Freezing one spin at a time: a lower bound for a 12-site piece of the triangular lattice in the Hubbard model

The sites, with one orbital each, lie on a triangular grid:

 1   2       3
   4   5   6   7   8
         9  10
      11  12

The 19 nearest-neighbour bonds are 1–2, 4–5–6–7–8, 9–10, 11–12, 1–4, 2–4, 2–5, 3–6, 3–7, 5–9, 6–9, 6–10, 7–10, 9–11, 9–12 and 10–12. The Hamiltonian is H = −Σ tᵢⱼhᵢⱼ + U Σ nᵢ↑nᵢ↓, where hᵢⱼ = Σσ (c†ᵢσ cⱼσ + h.c.) hops along a bond. The hopping tᵢⱼ is 0.5 on 3–7, and 1 on the other bonds, with U = 2.

We bound E₀, the lowest energy of this finite lattice model with 12 electrons, from below using only 12×12 matrices.

Bounds are rounded outwards (lower ones down, upper ones up), unless marked “about”. Gaps and percentages come from the printed numbers.

The one-electron levels are −3.6563, −2.4679, −1.6761, −0.6878, −0.1044, 0, 0.8413, 1, 1.0583, 1.6591, 1.8919 and 2.1420, so 12 free electrons close a shell below a gap of 0.8413. Minimizing the one-body part and the interaction separately gives about −17.19. From above, the best determinant found, which breaks spin symmetry with |n↑ − n↓| up to 0.32, gives −10.853 and a Lanczos vector of spin 0 over 853,776 determinants gives E₀ ≤ −11.539, a correlation energy of 0.686.

Every multiplet has a state with six electrons of each spin. Write H = H↑ + H↓, where H↑ has the up spins' one-body terms and half of the interaction. The down electrons don't move in H↑ (a Falicov–Kimball model), so its minimum is found by freezing them on six sites, raising those by 1, and filling the lowest six levels. H↓ has the same minimum. There are 924 patterns, in 672 symmetry classes, and all were bounded in interval arithmetic in 0.03 s. These are the lowest eight and the highest two. A bond is cut if just one of its ends holds a frozen electron.

frozen on | equivalent patterns | bonds cut | moving electrons there | energy ≥
{2, 4, 6, 7, 9, 12} | 1 | 15 | 1.68 | −6.6098
{2, 4, 6, 7, 9, 11} | 1 | 14 | 1.80 | −6.4606
{1, 2, 4, 7, 9, 12} | 1 | 12 | 1.93 | −6.4574
{1, 2, 4, 6, 9, 12} | 1 | 11 | 1.96 | −6.4562
{2, 4, 6, 9, 10, 12} | 1 | 11 | 1.86 | −6.4528
{1, 2, 6, 7, 9, 12} | 2 | 14 | 1.82 | −6.4457
{2, 4, 7, 9, 10, 12} | 1 | 12 | 1.87 | −6.4326
{1, 2, 4, 6, 7, 12} | 1 | 12 | 1.94 | −6.4286
{3, 6, 7, 8, 10, 11} | 1 | 6 | not unique | −5.2186
{3, 5, 7, 8, 10, 11} | 1 | 11 | not unique | −5.1903

With {2, 4, 6, 7, 9, 12} frozen, the filled levels are −3.062, −1.902, −1.156, −0.427, −0.063 and 0, and the next is 1.421. No pattern cuts more than its 15 bonds. Before rounding, the filled levels add up to the table's first energy, so E₀ ≥ 2×(−6.6098) = −13.2196. That closes 70% of the distance from −17.19 to the upper bound and leaves 245% of the correlation energy.

Nothing yet makes the frozen and the moving electrons share one density, as the two spins do at Sᶻ = 0 in any multiplet. Adding Σ wᵢ(nᵢ↑ − nᵢ↓) to H↑ and subtracting it from H↓ leaves H unchanged, and keeps the halves mirror images. A moving electron now pays wᵢ and a frozen one −wᵢ. The table gives mean densities per spin and site for the pattern above, each rounded on its own, and tuned values of w, with w₁ = 0.

equivalent sites | frozen | moving | trial state | w
1 | 0 | 0.66 | 0.50 | 0
2, 4 | 1 | 0.25 | 0.35 | −0.12
3 | 0 | 0.81 | 0.62 | 0.21
5 | 0 | 0.68 | 0.54 | 0.06
6 | 1 | 0.32 | 0.49 | 0.04
7 | 1 | 0.32 | 0.52 | 0.1
8 | 0 | 0.82 | 0.61 | 0.24
9 | 1 | 0.29 | 0.42 | −0.08
10 | 0 | 0.66 | 0.58 | 0.09
11 | 0 | 0.70 | 0.58 | 0.08
12 | 1 | 0.27 | 0.46 | −0.03

lowest patterns now | bonds cut | filled levels' sum ≥ | Σw over the pattern | energy ≥
{2, 4, 6, 8, 10, 12} | 13 | −5.8501 | 0.1 | −5.9501
{2, 3, 4, 8, 9, 10} | 14 | −5.7274 | 0.22 | −5.9474
{2, 3, 5, 8, 9, 10} | 13 | −5.5471 | 0.4 | −5.9471
{1, 2, 5, 6, 8, 10} | 11 | −5.6369 | 0.31 | −5.9469
{2, 3, 4, 7, 9, 12} | 14 | −5.9864 | −0.04 | −5.9464
{2, 3, 7, 8, 9, 12} | 12 | −5.6254 | 0.32 | −5.9454

So E₀ ≥ 2×(−5.9501) = −11.9002, and the gap shrinks by 79%, to 53% of the correlation energy. For other U and electron numbers N the same steps give:

U | N | a lowest pattern at w = 0 | bonds cut | E₀ ≥ | with tuned w | E₀ ≤ (determinant)
−4 | 12 | {1, 3, 5, 8, 10, 11} | 15 | −34.353 | −33.352 | −31.694
0.5 | 12 | {2, 4, 6, 7, 9, 12} | 15 | −16.075 | −15.647 | −15.583
4 | 12 | {2, 4, 6, 7, 9, 12} | 15 | −10.353 | −9.078 | −6.523
8 | 12 | {2, 4, 6, 7, 9, 12} | 15 | −6.805 | −5.941 | −3.485
16 | 12 | {2, 4, 6, 7, 9, 12} | 15 | −3.734 | −3.377 | −1.773
2 | 6 | {1, 3, 8} | 5 | −14.969 | −14.324 | −13.991
2 | 8 | {3, 8, 10, 11} | 9 | −15.368 | −14.879 | −14.254
2 | 10 | {2, 3, 4, 10, 11} | 12 | −14.509 | −14.127 | −13.328
2 | 14 | {2, 4, 5, 6, 7, 9, 10} | 8 | −9.459 | −8.526 | −7.482
2 | 16 | {2, 4, 5, 6, 7, 9, 10, 12} | 7 | −4.785 | −3.848 | −2.994
2 | 18 | {2, 3, 5, 6, 7, 9, 10, 11, 12} | 4 | 0.995 | 1.906 | 2.492